Two-sided bounds on the four lowest ³Fᵉ levels of the two-electron ion with Z = 1.5

Two electrons move in continuous space around a fixed nucleus of charge 1.5. In atomic units,
H = p₁²/2 + p₂²/2 − 1.5/r₁ − 1.5/r₂ + 1/r₁₂.
The ³Fᵉ sector has L = 3, even parity and antisymmetry in the positions of 1 and 2. It has no s orbitals, so its continuum starts at E∞ = −0.28125, the 2p energy of the one-electron ion. Enclose its lowest levels E₁ ≤ E₂ ≤ E₃ ≤ E₄, relative to the binding energies Bₖ = E∞ − Eₖ.

Bounds and the final ranges are rounded outwards (lower ends down, upper ends up). Gaps, shortfalls and percentages in the text come from the printed numbers, unless stated otherwise.

Dropping the repulsion. Removing the positive term 1/r₁₂ lowers every level and leaves the hydrogenic energies −1.125/n₁² − 1.125/n₂², of which those with both particles above 2p lie in the continuum. So E₁ ≥ −0.3515625 (2p4f), E₂ ≥ −0.3262500 (2p5f), E₃ ≥ −0.3125000 (2p6f), E₄ ≥ −0.3042092 (2p7f) and E₅ ≥ −0.2988282 (2p8f). These products are antisymmetrized and coupled to L = 3. The radial functions begin 2p ∝ r exp(−0.75r), 4f ∝ r³ exp(−0.375r), 5f ∝ r³(1 − 0.075r) exp(−0.3r), 6f ∝ r³(1 − 0.125r + 0.00347r²) exp(−0.25r) and 7f ∝ r³(1 − (9/56)r + 0.00765r² − 1.09e-4r³) exp(−(3/14)r).

Bazley's projection. Part of the repulsion can be put back: summed over the lowest j of these states, Cauchy–Schwarz gives 1/r₁₂ ≥ Σ |m⟩(D⁻¹)ₘₙ⟨n| with Dₘₙ = ⟨m|r₁₂|n⟩. For 2p4f, 2p5f, 2p6f and 2p7f,
D ≈ [12.5, −3.43, −1.24, −0.697; −3.43, 21.3, −5.92, −2.21; −1.24, −5.92, 32.2, −8.68; −0.697, −2.21, −8.68, 45.2],
D⁻¹ ≈ [0.0853, 0.0161, 0.00718, 0.00348; 0.0161, 0.0534, 0.0118, 0.00513; 0.00718, 0.0118, 0.0355, 0.00751; 0.00348, 0.00513, 0.00751, 0.0239],
whose diagonal keeps 94%, 91%, 87% and 79% of their mean repulsions 0.0907, 0.0585, 0.0408 and 0.0301. Adding such a matrix, unrounded, to the j energies and diagonalizing gives the bounds below, for some of the j tried. States left out keep their energies, and are named in brackets where they set a bound.
j | up to | E₁ ≥ | E₂ ≥ | E₃ ≥ | E₄ ≥ | E₅ ≥
1 | 2p4f | −0.3262500 (2p5f) | −0.3125000 (2p6f) | −0.3042092 (2p7f) | −0.2988282 (2p8f) | −0.2951389 (2p9f)
2 | 2p5f | −0.3125000 (2p6f) | −0.3042092 (2p7f) | −0.2988282 (2p8f) | −0.2951389 (2p9f) | −0.2925000 (2p10f)
4 | 2p7f | −0.2988282 (2p8f) | −0.2951389 (2p9f) | −0.2925000 (2p10f) | −0.2905476 (2p11f) | −0.2893168
5 | 2p8f | −0.2951389 (2p9f) | −0.2925000 (2p10f) | −0.2905476 (2p11f) | −0.2893268 | −0.2890625 (2p12f)
6 | 2p9f | −0.2925000 (2p10f) | −0.2905476 (2p11f) | −0.2893268 | −0.2890625 (2p12f) | −0.2879069 (2p13f)
14 | 2p17f | −0.2893268 | −0.2863842 | −0.2847995 | −0.2847223 (2p18f) | −0.2843664 (2p19f)
16 | 2p19f | −0.2893268 | −0.2863842 | −0.2847995 | −0.2840625 (2p20f) | −0.2838495
17 | 2p20f | −0.2893268 | −0.2863842 | −0.2847995 | −0.2838495 | −0.2838011 (2p21f)
18 | 2p21f | −0.2893268 | −0.2863842 | −0.2847995 | −0.2838495 | −0.2835744 (2p22f)
19 | 2p22f | −0.2893268 | −0.2863842 | −0.2847995 | −0.2838495 | −0.2833767 (2p23f)
20 | 2p23f | −0.2893268 | −0.2863842 | −0.2847995 | −0.2838495 | −0.2832356
27 | 2p30f | −0.2893268 | −0.2863842 | −0.2847995 | −0.2838495 | −0.2832356

Temple and Lehmann. Take the bound on E₅, rounded down, as ρ = −0.283236. No level lies between E₄ and ρ, so (H − E₄)(H + 0.283236) ≥ 0. Any ψ with ⟨H⟩ < −0.283236 and variance σ² then gives E₄ ≥ ⟨H⟩ − σ²/(−0.283236 − ⟨H⟩). Temple's bound uses the fourth Rayleigh–Ritz function, and Lehmann's the function that maximizes the right-hand side, among
ψ = [Aw₂²P(Ω) + Aw₁w₂P(Ω − 2) + Aw₁²P(Ω − 4)] exp(−0.75r₁ − 0.055r₂) + [Aw₂²P(Ω − 2) + Aw₁w₂P(Ω − 3)] exp(−0.58r₁ − 0.58r₂) − (1 ↔ 2),
where wⱼ = xⱼ + iyⱼ, A = w₁z₂ − z₁w₂, and each P(n) is any polynomial of degree n in r₁, r₂, r₁₂ (absent for n < 0). For φ = Aw₂² exp(−0.75r₁ − 0.055r₂), with θᵢ the angle at particle i,
Hφ/φ ≈ −0.28276 − 1.28/r₂ + 1/r₁₂,
[H, r₁₂]φ/φ ≈ −6/r₁₂ + 0.75 cos θ₁ + 0.055 cos θ₂ + 2w₁/(w₂r₁₂),
so a factor 1 + 0.25r₁₂ cancels φ's pole at r₁₂ = 0. The table gives the Ritz upper bound, that function's variance, the two lower bounds, and the gap from Lehmann to Ritz.
Ω | terms | Ritz | σ² | Temple | Lehmann | gap/B₄ | seconds
1 | 4 | −0.0615 | 0.0338 | – | – | – | 0.05
2 | 12 | −0.1864 | 0.0111 | – | – | – | 0.1
3 | 29 | −0.28353 | 4.61e-7 | −0.2851 | −0.28393 | 0.15 | 0.3
4 | 59 | −0.28371 | 8.88e-7 | −0.2856 | −0.28390 | 0.074 | 0.7
5 | 107 | −0.283799 | 8.39e-7 | −0.2853 | −0.283854 | 0.021 | 2
6 | 177 | −0.283826 | 3.43e-7 | −0.28441 | −0.283851 | 0.0097 | 3
7 | 274 | −0.283832 | 7.79e-8 | −0.28397 | −0.283847 | 0.0058 | 9
Up to Ω = 2 the Ritz value exceeds −0.283236, so no lower bound is given. Interval arithmetic certifies −0.283847 ≤ E₄ ≤ −0.283832, and the upper bound gives the scale B₄ ≈ 0.002582.

A certificate of 11 terms:
ψ = (1 − 0.0517r₂ − 0.000256r₁₂ + 0.000785r₂² + 0.00000677r₂r₁₂ − 0.00000356r₂³ − 0.0000000407r₂²r₁₂) Aw₂² exp(−0.75r₁ − 0.055r₂) + (−0.000264) Aw₁w₂ exp(−0.75r₁ − 0.055r₂) + (−0.367r₂ − 0.525r₁ + 0.906r₁₂) Aw₂² exp(−0.58r₁ − 0.58r₂) − (1 ↔ 2)
has ⟨H⟩ ≈ −0.2836128 and σ² ≈ 1.194e-7. Subtracting 1.194e-7/0.0003768 gives E₄ ≥ −0.283930, which is 0.038 B₄ short of the upper bound. Refitting without each term in turn, with unrounded coefficients, multiplies the shortfall by 3.4, 4.1, 1.0, 5.0, 1.0, 6.2, 1.0, 1.0, 1.0, 1.0, 1.1. With so few terms the bound is still weaker than Bazley's −0.2838495.

Uncertified moments of three trial functions for E₄, where a cusp is the mean logarithmic slope of ψ/A at contact:
function | Ritz, Ω = 3 | Lehmann, Ω = 3 | Ritz, Ω = 7
⟨r₁⟩ = ⟨r₂⟩ | 95.57 | 94.71 | 68.27
⟨r₁₂⟩ | 187.8 | 186.1 | 133.3
⟨1/r₁₂⟩ | 0.006070 | 0.005663 | 0.01033
cusp in r₁ (Kato's value: −0.75) | −0.7500 | −0.7500 | −0.7500

Level 3. The lower bound on E₄ now serves as ρ = −0.283847, with
ψ = [Aw₂²P(Ω) + Aw₁w₂P(Ω − 2) + Aw₁²P(Ω − 4)] exp(−0.75r₁ − 0.064r₂) + [Aw₂²P(Ω − 2) + Aw₁w₂P(Ω − 3)] exp(−0.58r₁ − 0.58r₂) − (1 ↔ 2). Its first term has Hφ/φ ≈ −0.283298 − 1.244/r₂ + 1/r₁₂.
Ω | terms | Ritz | σ² | Temple | Lehmann | gap/B₃ | seconds
1 | 4 | −0.0989 | 0.00708 | – | – | – | 0.06
2 | 12 | −0.28439 | 6.79e-7 | −0.2857 | −0.28497 | 0.16 | 0.2
3 | 29 | −0.28463 | 1.21e-6 | −0.2862 | −0.28485 | 0.062 | 0.3
4 | 59 | −0.284738 | 1.18e-6 | −0.2861 | −0.284799 | 0.017 | 0.7
5 | 107 | −0.284766 | 5.12e-7 | −0.28533 | −0.284795 | 0.0082 | 2
6 | 177 | −0.284771 | 1.31e-7 | −0.28492 | −0.284790 | 0.0054 | 3
7 | 274 | −0.2847722 | 2.61e-8 | −0.284801 | −0.2847821 | 0.0028 | 10
Up to Ω = 1 the Ritz value exceeds −0.283847, so no lower bound is given. So −0.2847821 ≤ E₃ ≤ −0.2847722, and the upper bound gives the scale B₃ ≈ 0.003522.

A certificate of 10 terms:
ψ = (1 + 0.063r₂ + 0.0071r₁₂ − 0.0033r₂² + 0.00000017r₁r₂ − 0.00023r₂r₁₂ + 0.000029r₂³ − 0.00000072r₁r₂² + 0.0000016r₂²r₁₂ + 0.00000072r₁r₂r₁₂) Aw₂² exp(−0.75r₁ − 0.064r₂) − (1 ↔ 2)
has ⟨H⟩ ≈ −0.2842233 and σ² ≈ 2.35e-7. Subtracting 2.35e-7/0.0003763 gives E₃ ≥ −0.284848, which is 0.022 B₃ short of the upper bound. Refitted without each term in turn, the shortfall grows by factors of 1.0, 1.0, 1.1, 1.4, 1.0, 1.2, 2.2, 1.0, 1.3, 1.0. With so few terms the bound is still weaker than Bazley's −0.2847995.

Lehmann's bound on E₃ at Ω = 5, with other proved values of ρ, each rounded down, and its shortfall from the upper bound −0.2847722:
level that ρ bounds, and how | ρ | E₃ ≥ | shortfall/B₃
E₄, Bazley, j = 14 | −0.2847223 | −0.2863 | 0.43
E₄, Bazley, j = 27 | −0.28385 | −0.284799 | 0.0076
E₄, as above | −0.283847 | −0.284795 | 0.0065

Level 2. The lower bound on E₃, rounded down, now serves as ρ = −0.28479, with
ψ = [Aw₂²P(Ω) + Aw₁w₂P(Ω − 2) + Aw₁²P(Ω − 4)] exp(−0.75r₁ − 0.077r₂) + [Aw₂²P(Ω − 2) + Aw₁w₂P(Ω − 3)] exp(−0.58r₁ − 0.58r₂) − (1 ↔ 2). Its first term has Hφ/φ ≈ −0.28421 − 1.192/r₂ + 1/r₁₂.
Ω | terms | Ritz | σ² | Temple | Lehmann | gap/B₂ | seconds
1 | 4 | −0.28587 | 1.327e-6 | −0.2871 | −0.28674 | 0.17 | 0.06
2 | 12 | −0.28619 | 2.13e-6 | −0.2878 | −0.28641 | 0.043 | 0.2
3 | 29 | −0.286304 | 2.06e-6 | −0.2877 | −0.286371 | 0.013 | 0.3
4 | 59 | −0.286330 | 9.55e-7 | −0.28696 | −0.286362 | 0.0063 | 0.8
5 | 107 | −0.286334 | 2.50e-7 | −0.28650 | −0.286357 | 0.0045 | 2
6 | 177 | −0.2863357 | 4.91e-8 | −0.286368 | −0.286348 | 0.0024 | 4
7 | 274 | −0.2863359 | 7.77e-9 | −0.2863410 | −0.2863392 | 6.5e-4 | 8
At Ω = 2, by the unrounded values, Lehmann gives up about 8.0e-4 in ⟨H⟩ to cut σ² from 2.13e-6 to 6.15e-7. So −0.2863392 ≤ E₂ ≤ −0.2863359, and the upper bound gives the scale B₂ ≈ 0.005086.

A certificate of 9 terms:
ψ = (r₂ + 0.15r₁₂ − 0.02r₂² − 0.013r₁r₂ − 0.0042r₂r₁₂ + 0.013r₁r₁₂ + 0.00024r₁r₂² − 0.00024r₁r₂r₁₂ + 0.000013r₂r₁₂²) Aw₂² exp(−0.75r₁ − 0.077r₂) − (1 ↔ 2)
has ⟨H⟩ ≈ −0.2854702 and σ² ≈ 6.23e-7. Subtracting 6.23e-7/0.0006802 gives E₂ ≥ −0.286387, which is 0.010 B₂ short of the upper bound. Refitted without each term in turn, the shortfall grows by factors of 18, 1.6, 24, 1.3, 1.6, 1.3, 1.4, 1.4, 1.4. With so few terms the bound is still weaker than Bazley's −0.2863842.

What mattered for E₂. With the space at Ω = 5 restricted in one way at a time, the unrounded bounds lie this far from the unrounded Ritz value at Ω = 7, in units of B₂:
restriction | terms | Ritz above | Lehmann below
full space | 107 | 1.8e-4 | 0.0041
without exp(−0.58r₁ − 0.58r₂) | 80 | 0.0015 | 0.0047
no r₁₂ in P | 48 | 0.0027 | 0.020
even powers of r₁₂ in P | 68 | 8.1e-4 | 0.0059
P linear in r₁₂ | 78 | 1.9e-4 | 0.0041
P quadratic in r₁₂ | 95 | 1.8e-4 | 0.0041
only the factor Aw₂² | 76 | 2.5e-4 | 0.0043
exact cusps for each factor and exponential | 77 | 0.032 | 0.0049

Level 1. The lower bound on E₂, rounded down, now serves as ρ = −0.28634, with
ψ = [Aw₂²P(Ω) + Aw₁w₂P(Ω − 2) + Aw₁²P(Ω − 4)] exp(−0.75r₁ − 0.21r₂) + [Aw₂²P(Ω − 2) + Aw₁w₂P(Ω − 3)] exp(−0.58r₁ − 0.58r₂) − (1 ↔ 2). Its first term has Hφ/φ ≈ −0.3033 − 0.66/r₂ + 1/r₁₂.
Ω | terms | Ritz | σ² | Temple | Lehmann | gap/B₁ | seconds
0 | 1 | −0.2860 | 8.06e-5 | – | – | – | 0.03
1 | 4 | −0.2885 | 1.24e-5 | −0.2943 | −0.2927 | 0.53 | 0.04
2 | 12 | −0.28908 | 4.51e-6 | −0.2908 | −0.28949 | 0.051 | 0.1
3 | 29 | −0.289203 | 1.32e-6 | −0.28967 | −0.289248 | 0.0056 | 0.2
4 | 59 | −0.2892245 | 2.53e-7 | −0.289313 | −0.2892293 | 6.0e-4 | 0.8
5 | 107 | −0.28922722 | 3.25e-8 | −0.289239 | −0.28922767 | 5.6e-5 | 2
6 | 177 | −0.289227478 | 3.21e-9 | −0.2892286 | −0.289227516 | 4.8e-6 | 3
7 | 274 | −0.2892274990 | 2.62e-10 | −0.289227590 | −0.2892275029 | 4.9e-7 | 9
Up to Ω = 0 the Ritz value exceeds −0.28634, so no lower bound is given. At Ω = 2, by the unrounded values, Lehmann gives up about 9.7e-5 in ⟨H⟩ to cut σ² from 4.51e-6 to 1.33e-6. So −0.2892275029 ≤ E₁ ≤ −0.2892274990, and the upper bound gives the scale B₁ ≈ 0.007977.

A certificate of 8 terms:
ψ = (r₂ + 0.45r₁₂ − 0.036r₂² − 0.04r₁r₂ − 0.024r₂r₁₂ + 0.04r₁r₁₂ + 0.0019r₂³ + 0.00047r₂²r₁₂) Aw₂² exp(−0.75r₁ − 0.21r₂) − (1 ↔ 2)
has ⟨H⟩ ≈ −0.289176 and σ² ≈ 5.43e-7. Subtracting 5.43e-7/0.002836 gives E₁ ≥ −0.28937, which is 0.018 B₁ short of the upper bound. Refitted without each term in turn, the shortfall grows by factors of 4.0, 1.8, 1.5, 3.6, 1.3, 3.6, 3.5, 1.3. With so few terms the bound is still weaker than Bazley's −0.2893268.

Where the slack in E₁ is. By quadrature, each range of the larger distance holds these shares of the Ritz function's probability and variance:
max(r₁, r₂) | probability at Ω = 5 | σ² at Ω = 2 | σ² at Ω = 5
below 1 | < 0.1% | < 0.1% | < 0.1%
1 to 7 | < 0.1% | 35.0% | 15.7%
7 to 40 | 69.9% | 54.6% | 67.2%
40 to 90 | 30.1% | 10.4% | 15.6%
above 90 | < 0.1% | < 0.1% | 1.5%

Bazley's slack. At j = 27, with an eigenvector of about 0.671 2p5f − 0.613 2p6f − 0.314 2p4f + 0.27 2p7f + …, the bound E₁ ≥ −0.2893268 falls short of the best upper bound by 0.012 B₁. By the unrounded bounds, adding the single state 3d² recovers 1.8% of the shortfall, 3p4f 1.4%, 3d4d 7.0%, 4p4f 0.20%, 4d² 2.6% and 4f² 0.040%. These gains needn't add, and these states together recover 13%.

What follows. Far out, the outer electron feels −0.5/r, so B = 0.125/ν² defines an effective quantum number ν. One unit of energy is about 27.211 eV, and the approximate values come from the lower ends. The last 3 columns show how far each lower bound falls short of the best upper one, divided by that level's scale.
k | Bₖ | ≈ Bₖ in eV | ν | no repulsion | Bazley | Lehmann
1 | 0.0079774990 to 0.0079775029 | 0.217 | 3.958 to 3.959 | 7.8 | 0.012 | 4.9e-7
2 | 0.0050859 to 0.0050892 | 0.138 | 4.955 to 4.958 | 7.8 | 0.0095 | 6.5e-4
3 | 0.0035222 to 0.0035321 | 0.0958 | 5.948 to 5.958 | 7.9 | 0.0078 | 0.0028
4 | 0.002582 to 0.002597 | 0.0703 | 6.93 to 6.96 | 7.9 | 0.0068 | 0.0058